Three-index conditions on a few orbitals: nitrobenzene (C₆H₅NO₂), (10e, 9o)

The model geometry is planar C2v, with these bond lengths in Å: each N–O 1.21; C1–N 1.44; C1–C2, C1–C6 1.39; C2–C3, C5–C6 1.38; C3–C4, C4–C5 1.39; C2–H1, C6–H5 1.08; C3–H2, C5–H4 1.08; C4–H3 1.08. Angles: C2–C1–N 119°, O1–N–C1 118°, C3–C2–C1 119°, H1–C2–C1 119°, H2–C3–C2 120°. H is the Coulomb Hamiltonian of 10 electrons in the 9 natural orbitals of a ¹A₁ CASSCF/6-31G solution, with 27 inner orbitals (16 a₁, 11 b₂) kept full. This finite model is defined by its integrals in double precision, and its lower bounds say nothing about the continuum.

Orbitals (C2v labels; main atomic weights):
1 (b₁): π(N–O); N 2p 60%, O 2p 38%
2 (b₁): π(C–C); C2/C6 2p 33%, C3/C5 2p 32%, C1 2p 18%
3 (a₂): π(C2–C3, C5–C6); C2/C6 2p 51%, C3/C5 2p 49%
4 (b₁): π(C–C); C1 2p 33%, C4 2p 33%, C3/C5 2p 18%
5 (a₂): nonbonding π; O 2p 100%
6 (b₁): π*(N–O); O 2p 51%, N 2p 30%
7 (a₂): π*(C2–C3, C5–C6); C3/C5 2p 51%, C2/C6 2p 49%
8 (b₁): π*(C–N, C–C); C4 2p 30%, C1 2p 27%, C3/C5 2p 16%
9 (b₁): π*(C–C); C1/C3/C5 2p 49%, C2/C6 2p 34%

The determinant Φ with occupations |222220000⟩ lies at −433.9652 hartree. E is H's lowest singlet eigenvalue, in millihartree (mEh) from there, and −E will be called the correlation energy. On which orbitals must T1 and T2′ be imposed to mend the DQG lower bound?

Energy bounds are rounded outwards (lower ones down, upper ones up). The gaps and percentages that follow come from the printed numbers.

⟨H⟩ is linear in the one- and two-electron density matrices (the moments), so its minimum under conditions that every state obeys is a lower bound, here certified in interval arithmetic. The minimizing moments are called the optimum. With annihilators a, occupations n = a†a and their total N, ⟨B†B⟩ ≥ 0 for any linear combination B of monomials aa (D), a†a† (Q) or a†a (G). For aaa (T1) or a†aa (T2), the three-electron terms cancel in ⟨B†B + BB†⟩ ≥ 0. T2′ is ⟨B†B + CC†⟩ ≥ 0, where C is of type a†aa and B adds single annihilators to it. The moments are spin-invariant, and obey the sum rules ⟨X(N − 10)⟩ = ⟨XS_z⟩ = 0 for X = 1 or a†a.

Full CI (2,688 ¹A₁ functions) gives a state Ψ with the leading weights |222220000⟩ 0.813, |222202000⟩ 0.052, |221120110⟩ 0.023, |220220200⟩ 0.020, |222020020⟩ 0.013, |211220101⟩ 0.012 and occupations 1.987, 1.958, 1.898, 1.897, 1.859, 0.164, 0.103, 0.096, 0.039. Ψ proves E ≤ −140.647 and is numerically exact, so a lower bound's gap to that is its own slack. DQG gives E ≥ −158.16 in 0.6 s, a gap of 17.513 mEh, or 12% of the correlation energy.

Restricted to k orbitals, T1 and T2′ are matrices with one row for each operator, or k(2k² − k + 1) spin-adapted rows. The DQG optimum, with (uncertified) occupations 1.982, 1.946, 1.886, 1.885, 1.854, 0.176, 0.116, 0.105, 0.050, violates them by over 10⁻⁵ on 11 of the 36 pairs, 67 of the 84 triples and 124 of the 126 quadruples of orbitals. An eigenvalue is the least value of a condition's mean square over B with coefficients of norm 1. Each line below adds the conditions on one of the most violated sets to DQG, or on all sets of a size at once, as separate matrices.
orbitals | rows | lowest eigenvalue | E ≥ | DQG gap closed
{2,9} | 14 | −0.0063 | −158.06 | 0.6%
{5,9} | 14 | −0.0048 | −158.14 | 0.1%
{4,7,9} | 48 | −0.011 | −157.74 | 2.4%
{2,4,7} | 48 | −0.010 | −157.80 | 2.1%
{2,3,8} | 48 | −0.0095 | −157.97 | 1.1%
{2,3,7,9} | 116 | −0.013 | −157.07 | 6.2%
{3,4,7,8} | 116 | −0.013 | −157.74 | 2.4%
{2,4,8,9} | 116 | −0.013 | −157.49 | 3.8%
{2,3,6,8} | 116 | −0.012 | −157.74 | 2.4%
all pairs | 504 | – | −158.01 | 0.9%
all triples | 4032 | – | −157.07 | 6.2%

Now grow the best of those quadruples, 2 [π(C–C)], 3 [π(C2–C3, C5–C6)], 7 [π*(C2–C3, C5–C6)] and 9 [π*(C–C)], by adding each time the orbital that exposes the lowest eigenvalue. The DQG optimum violates T1 on the set. Take B₁ = a₃↑a₂↓a₂↑, B₂ = a₉↓a₉↑a₃↑ and B₃ = a₇↓a₇↑a₃↑ (braces are anticommutators).
rounded mean of | Ψ | DQG
{B₁†, B₁} = n₂↑n₂↓n₃↑ + (1−n₂↑)(1−n₂↓)(1−n₃↑) = 1 − n₂↑ − n₂↓ − n₃↑ + n₂↑n₂↓ + n₂↑n₃↑ + n₂↓n₃↑ | 0.9223 | 0.9385
{B₂†, B₂} = n₃↑n₉↑n₉↓ + (1−n₃↑)(1−n₉↑)(1−n₉↓) | 0.0442 | 0.0368
{B₃†, B₃} = n₃↑n₇↑n₇↓ + (1−n₃↑)(1−n₇↑)(1−n₇↓) | 0.0056 | 0.0046
{B₁†, B₂} = [n₃↑ + (1−n₃↑)]a†₂↑a†₂↓a₉↓a₉↑ = a†₂↑a†₂↓a₉↓a₉↑ | −0.0433 | −0.0218
{B₁†, B₃} = [n₃↑ + (1−n₃↑)]a†₂↑a†₂↓a₇↓a₇↑ = a†₂↑a†₂↓a₇↓a₇↑ | −0.0406 | −0.0725
{B₂†, B₃} = [n₃↑ + (1−n₃↑)]a†₉↑a†₉↓a₇↓a₇↑ = a†₉↑a†₉↓a₇↓a₇↑ | 0.0077 | 0.0112
For B = B₁ − 2B₂ + 10B₃, the last column gives ⟨B†B + BB†⟩ = 0.9385 + 4×0.0368 + 100×0.0046 + 4×0.0218 − 20×0.0725 − 40×0.0112 = −0.2651, against 0.7123 in Ψ.
The DQG optimum violates T2′ on the set. Take B₁ = n₂↑a₉↑, B₂ = n₂↓a₉↑, B₃ = a†₇↑a₃↑a₂↑ and B₄ = a†₂↓a₉↓a₂↑, with {B₂†, B₃} = 0.
rounded mean of | Ψ | DQG
{B₁†, B₁} = n₂↑n₉↑ + n₂↑(1−n₉↑) = n₂↑ | 0.9791 | 0.9731
{B₂†, B₂} = n₂↓n₉↑ + n₂↓(1−n₉↑) | 0.9791 | 0.9731
{B₃†, B₃} = n₂↑n₃↑(1−n₇↑) + (1−n₂↑)(1−n₃↑)n₇↑ | 0.9197 | 0.9324
{B₄†, B₄} = n₂↑(1−n₂↓)n₉↓ + (1−n₂↑)n₂↓(1−n₉↓) | 0.0114 | 0.0046
{B₁†, B₂} = n₂↑n₂↓n₉↑ + n₂↑n₂↓(1−n₉↑) = n₂↑n₂↓ | 0.9642 | 0.9631
{B₁†, B₃} = −a†₇↑a₃↑a₂↑a†₂↑a†₉↑a₂↑ = a†₇↑a†₉↑a₃↑a₂↑ | −0.0193 | −0.0190
{B₁†, B₄} = −a†₂↓a₉↓a₂↑a†₂↑a†₉↑a₂↑ = a†₂↓a†₉↑a₉↓a₂↑ | 0.0035 | 0.0054
{B₂†, B₄} = −a†₂↓a†₉↑a₂↓a†₂↓a₉↓a₂↑ = −a†₂↓a†₉↑a₉↓a₂↑ | −0.0035 | −0.0054
{B₃†, B₄} = −[n₂↑ + (1−n₂↑)]a†₂↓a†₃↑a₉↓a₇↑ = −a†₂↓a†₃↑a₉↓a₇↑ | −0.0463 | −0.0607
For B = 4B₁ − 4B₂ − B₃ − 11B₄, the last column gives ⟨B†B + BB†⟩ = 16×0.9731 + 16×0.9731 + 0.9324 + 121×0.0046 − 32×0.9631 + 8×0.0190 − 88×0.0054 − 88×0.0054 − 22×0.0607 = −0.3248, against 1.2957 in Ψ. With 116 rows on {2,3,7,9} (0.6 s), E ≥ −157.07: 6.2% of the DQG gap is closed.

Adding orbital 1, 4, 5, 6 or 8 would expose an eigenvalue of −0.0046, −0.011, −0.0081, −0.0087 or −0.0098, so 4 [π(C–C)] is next. The previous optimum violates T1 on the enlarged set. Take B₁ = a₉↑a₇↑a₃↑, B₂ = a₇↑a₄↑a₃↑ and B₃ = a₉↑a₄↑a₂↑.
rounded mean of | Ψ | optimum
{B₁†, B₁} = n₃↑n₇↑n₉↑ + (1−n₃↑)(1−n₇↑)(1−n₉↑) = 1 − n₃↑ − n₇↑ − n₉↑ + n₃↑n₇↑ + n₃↑n₉↑ + n₇↑n₉↑ | 0.0116 | 0.0115
{B₂†, B₂} = n₃↑n₄↑n₇↑ + (1−n₃↑)(1−n₄↑)(1−n₇↑) | 0.0067 | 0.0104
{B₃†, B₃} = n₂↑n₄↑n₉↑ + (1−n₂↑)(1−n₄↑)(1−n₉↑) | 0.0061 | 0.0065
{B₁†, B₂} = −[n₃↑n₇↑ − (1−n₃↑)(1−n₇↑)]a†₉↑a₄↑ = (1 − n₃↑ − n₇↑)a†₉↑a₄↑ | 0.0012 | 0.0036
{B₁†, B₃} = [n₉↑ + (1−n₉↑)]a†₃↑a†₇↑a₄↑a₂↑ = a†₃↑a†₇↑a₄↑a₂↑ | 0.0012 | 0.0030
{B₂†, B₃} = [n₄↑ + (1−n₄↑)]a†₃↑a†₇↑a₉↑a₂↑ = a†₃↑a†₇↑a₉↑a₂↑ | −0.0050 | −0.0077
For B = B₁ − 2B₂ − 2B₃, the last column gives ⟨B†B + BB†⟩ = 0.0115 + 4×0.0104 + 4×0.0065 − 4×0.0036 − 4×0.0030 − 8×0.0077 = −0.0089, against 0.0132 in Ψ.
The previous optimum violates T2′ on the enlarged set. Take B₁ = a†₂↓a₇↑a₄↑ and B₂ = a†₄↓a₇↑a₂↑.
rounded mean of | Ψ | optimum
{B₁†, B₁} = (1−n₂↓)n₄↑n₇↑ + n₂↓(1−n₄↑)(1−n₇↑) = n₂↓ − n₂↓n₄↑ − n₂↓n₇↑ + n₄↑n₇↑ | 0.030 | 0.031
{B₂†, B₂} = n₂↑(1−n₄↓)n₇↑ + (1−n₂↑)n₄↓(1−n₇↑) | 0.009 | −0.001
{B₁†, B₂} = −[n₇↑ + (1−n₇↑)]a†₄↑a†₄↓a₂↓a₂↑ = −a†₄↑a†₄↓a₂↓a₂↑ | −0.009 | −0.014
The last column's −0.001 for B₂ is already impossible, and the cross term makes it worse. For B = B₁ + 2B₂, ⟨B†B + BB†⟩ = 0.031 − 4×0.001 − 4×0.014 = −0.029, against 0.030 in Ψ. With 230 rows on {2,3,4,7,9} (0.7 s), E ≥ −155.27: 17% of the DQG gap is closed.

Adding orbital 1, 5, 6 or 8 would expose an eigenvalue of −0.0058, −0.0064, −0.0099 or −0.016, so 8 [π*(C–N, C–C)] is next. The previous optimum violates T1 on the enlarged set. Take B₁ = a₉↓a₇↑a₂↑, B₂ = a₇↓a₇↑a₃↑ and B₃ = a₈↓a₇↑a₄↑.
rounded mean of | Ψ | optimum
{B₁†, B₁} = n₂↑n₇↑n₉↓ + (1−n₂↑)(1−n₇↑)(1−n₉↓) = 1 − n₂↑ − n₇↑ − n₉↓ + n₂↑n₇↑ + n₂↑n₉↓ + n₇↑n₉↓ | 0.0095 | 0.0114
{B₂†, B₂} = n₃↑n₇↑n₇↓ + (1−n₃↑)(1−n₇↑)(1−n₇↓) | 0.0056 | 0.0083
{B₃†, B₃} = n₄↑n₇↑n₈↓ + (1−n₄↑)(1−n₇↑)(1−n₈↓) | 0.0111 | 0.0061
{B₁†, B₂} = [n₇↑ + (1−n₇↑)]a†₂↑a†₉↓a₇↓a₃↑ = a†₂↑a†₉↓a₇↓a₃↑ | −0.0037 | −0.0062
{B₁†, B₃} = [n₇↑ + (1−n₇↑)]a†₂↑a†₉↓a₈↓a₄↑ = a†₂↑a†₉↓a₈↓a₄↑ | 0.0033 | 0.0047
{B₂†, B₃} = [n₇↑ + (1−n₇↑)]a†₃↑a†₇↓a₈↓a₄↑ = a†₃↑a†₇↓a₈↓a₄↑ | 0.0012 | 0.0041
For B = B₁ + B₂ − B₃, the last column gives ⟨B†B + BB†⟩ = 0.0114 + 0.0083 + 0.0061 − 2×0.0062 − 2×0.0047 − 2×0.0041 = −0.0042, against 0.0098 in Ψ.
The previous optimum violates T2′ on the enlarged set. Take B₁ = a†₃↓a₉↑a₄↑, B₂ = a†₂↓a₈↑a₃↑ and B₃ = a†₃↓a₈↑a₂↑, with {B₁†, B₂} = 0.
rounded mean of | Ψ | optimum
{B₁†, B₁} = (1−n₃↓)n₄↑n₉↑ + n₃↓(1−n₄↑)(1−n₉↑) = n₃↓ − n₃↓n₄↑ − n₃↓n₉↑ + n₄↑n₉↑ | 0.0362 | 0.0362
{B₂†, B₂} = (1−n₂↓)n₃↑n₈↑ + n₂↓(1−n₃↑)(1−n₈↑) | 0.0321 | 0.0362
{B₃†, B₃} = n₂↑(1−n₃↓)n₈↑ + (1−n₂↑)n₃↓(1−n₈↑) | 0.0098 | 0.0048
{B₁†, B₃} = [(1−n₃↓) + n₃↓]a†₄↑a†₉↑a₈↑a₂↑ = a†₄↑a†₉↑a₈↑a₂↑ | 0.0103 | 0.0121
{B₂†, B₃} = −[n₈↑ + (1−n₈↑)]a†₃↑a†₃↓a₂↓a₂↑ = −a†₃↑a†₃↓a₂↓a₂↑ | −0.0091 | −0.0139
For B = B₁ − B₂ − 3B₃, the last column gives ⟨B†B + BB†⟩ = 0.0362 + 0.0362 + 9×0.0048 − 6×0.0121 − 6×0.0139 = −0.0404, against 0.0401 in Ψ. With 402 rows on {2,3,4,7,8,9} (1 s), E ≥ −151.62: 37% of the DQG gap is closed.

Adding orbital 1, 5 or 6 would expose an eigenvalue of −0.0085, −0.014 or −0.020, so 6 [π*(N–O)] is next. With 644 rows on {2,3,4,6,7,8,9} (2.0 s), E ≥ −146.70: 65% of the DQG gap is closed.

Adding orbital 1 or 5 would expose an eigenvalue of −0.010 or −0.018, so 5 [nonbonding π] is next. With 968 rows on {2,3,4,5,6,7,8,9} (4.7 s), E ≥ −145.13: 74% of the DQG gap is closed.

Orbital 1 [π(N–O)] comes last. With 1,386 rows on {1,2,3,4,5,6,7,8,9} (11 s), E ≥ −141.416: 96% of the DQG gap is closed, and 0.769 mEh (0.55% of the correlation energy) is left.

Leaving one orbital out loses part of the full gain, from DQG to T1 and T2′ on all orbitals:
orbital | occupation in Ψ | E ≥ | share of the full gain lost
1 [π(N–O)] | 1.987 | −145.13 | 22%
2 [π(C–C)] | 1.958 | −151.37 | 59%
3 [π(C2–C3, C5–C6)] | 1.898 | −149.43 | 48%
4 [π(C–C)] | 1.897 | −151.02 | 57%
5 [nonbonding π] | 1.859 | −144.22 | 17%
6 [π*(N–O)] | 0.164 | −149.53 | 48%
7 [π*(C2–C3, C5–C6)] | 0.103 | −149.38 | 48%
8 [π*(C–N, C–C)] | 0.096 | −151.18 | 58%
9 [π*(C–C)] | 0.039 | −151.37 | 59%

So 7 of the 9 orbitals, with 46% of the rows, bring 68% of what all 9 gain.